Ground-state bootstrap of a soft mode with two components

On the whole of ℝ², with ħ = 1, H = ½(p_x² + p_y²) + V and
  V = 0.5(x² + y²) + (x² + y²)² − 3x²y².
Bound the ground energy E₀ on both sides.

Bounds, including derived ones, are rounded outwards (lower ones down, upper ones up). Widths and growth factors come from the printed numbers, and keep two significant digits.

Expanded, V = x⁴ − x²y² + y⁴ + 0.5x² + 0.5y². The ground state is invariant under y → −y, x → −x and (x, y) → (y, x). The partial derivatives of V are
  V_x = 4x³ − 2xy² + x
  V_y = −2x²y + 4y³ + y
Stationarity, ⟨[H, O]⟩ = 0, gives
  O = xp_x: ⟨p_x²⟩ = 4⟨x⁴⟩ − 2⟨x²y²⟩ + ⟨x²⟩
So E₀ = ⟨ε⟩, with ε = 3x⁴ − 3x²y² + 3y⁴ + x² + y².

Every state has ⟨O†O⟩ ≥ 0, and the ground state also has ⟨O†[H, O]⟩ ≥ 0, as O cannot lower its energy. For O = ∂_x + W, with a polynomial W, these are ⟨P⟩ ≥ 0 and ⟨N⟩ ≥ 0, where
  P = xV_x + W² − W_x, N = ½V_xx − 2WV_x + 0.5|∇W|², and likewise in the other variables.

From below:
  O = ∂_x + 1.3x: P₁ = 4x⁴ − 2x²y² + 2.69x² − 1.3
  O = ∂_y + 1.3y: P₂ = −2x²y² + 4y⁴ + 2.69y² − 1.3
  ε − 0.5P₁ − 0.5P₂ = x⁴ − x²y² + y⁴ − 0.345x² − 0.345y² + 1.3
This equals 1.17 + vᵀGv, where the positive pivots of G's Gaussian elimination show that it is a sum of squares:
  v = (y², x², 1), G = [1, −0.5, −0.1725; −0.5, 1, −0.1725; −0.1725, −0.1725, 0.13], pivots ≈ 1.0, 0.75, 0.011
Hence E₀ ≥ 1.17.

From above:
  O = ∂_x + 2.6x: N₃ = −20.8x⁴ + 10.4x²y² + 0.8x² − y² + 3.88
  O = ∂_y + 2.6y: N₄ = 10.4x²y² − 20.8y⁴ − x² + 0.8y² + 3.88
  −ε − 0.2N₃ − 0.2N₄ = 1.16x⁴ − 1.16x²y² + 1.16y⁴ − 0.96x² − 0.96y² − 1.552
This equals −2.38 + vᵀGv:
  v = (y², x², 1), G = [1.16, −0.58, −0.48; −0.58, 1.16, −0.48; −0.48, −0.48, 0.828], pivots ≈ 1.2, 0.87, 0.034
Hence E₀ ≤ 2.38.

Give weight 1 to x and y and weight 2 to each momentum. Both conditions, for all O up to a total weight, and stationarity, for products of two such O, form a semidefinite program in the moments. Its least and greatest ⟨H⟩ bound E₀, and its duals are checked exactly. The width between the bounds is relative to the zero-point energy, E₀ − min V ≈ 1.54.

constraints | free moments | lower | upper | width | seconds
⟨V⟩ with position moments only | 3 | −0.0001 | none | — | 0.01
weight 2, without ⟨O†[H, O]⟩ ≥ 0 | 3 | 1.18 | none | — | 0.02
weight 2 (8 operators) | 3 | 1.18 | 2.29 | 0.72 | 0.03
weight 3 (16 operators) | 6 | 1.5320 | 1.573 | 0.027 | 0.05
weight 4 (30 operators) | 10 | 1.535379 | 1.53606 | 4.4×10⁻⁴ | 0.08
weight 5 (50 operators) | 15 | 1.53541552 | 1.5354168 | 8.3×10⁻⁷ | 0.1
weight 6 (80 operators) | 21 | 1.53541565 | 1.53541567 | 1.3×10⁻⁸ | 0.3

Trial states give E₀ ≤ 1.5376 (Hartree product) and E₀ ≤ 1.53541567 (44 oscillator states a variable). The bootstrap's upper bound passes the first at weight 4.

With constraints left out at weight 4, each bound's distance from the opposite end of the best interval, [1.53541565, 1.53541567], grows by the factor in brackets:

restriction | lower | upper
no product of two momenta | 1.53524 (×4.8) | 1.53621 (×1.2)
no O above weight 2 mixes variables | 1.5328 (×71) | 1.547 (×18)
⟨O†O⟩ only without momenta | 1.22 (×8600) | 1.625 (×140)
⟨O†[H, O]⟩ ≥ 0 only to weight 3, stationarity kept | 1.5320 (×93) | 1.573 (×58)
⟨O†O⟩ only to weight 3 | 1.5322 (×88) | 1.548 (×20)

The same constraints bound other means. The further columns are uncertified.

mean of | certified at weight 4 | a loose optimum at weight 2, without ⟨O†[H, O]⟩ ≥ 0 | Hartree product state
x² | [0.27306, 0.27375] | 0.38 | 0.27
x²y² | [0.07899, 0.07947] | 0.14 | 0.074
x⁴ | [0.20431, 0.20453] | 0.14 | 0.20
p_x² | [0.93234, 0.93298] | 0.66 | 0.93

The covariance of x² and y² is in [0.00405, 0.00491], so they are correlated. O = x − 0.08x³ + 0.05xy² has zero mean, ⟨O[H, O]⟩ ≤ 0.4538 and ⟨O²⟩ ≥ 0.2494, so E₁ − E₀ ≤ 1.820 (diagonalization gives 1.813). The variance of x is at least 0.273, so the dipole sum rule makes its polarizability at least 4 × 0.273² ≥ 0.298.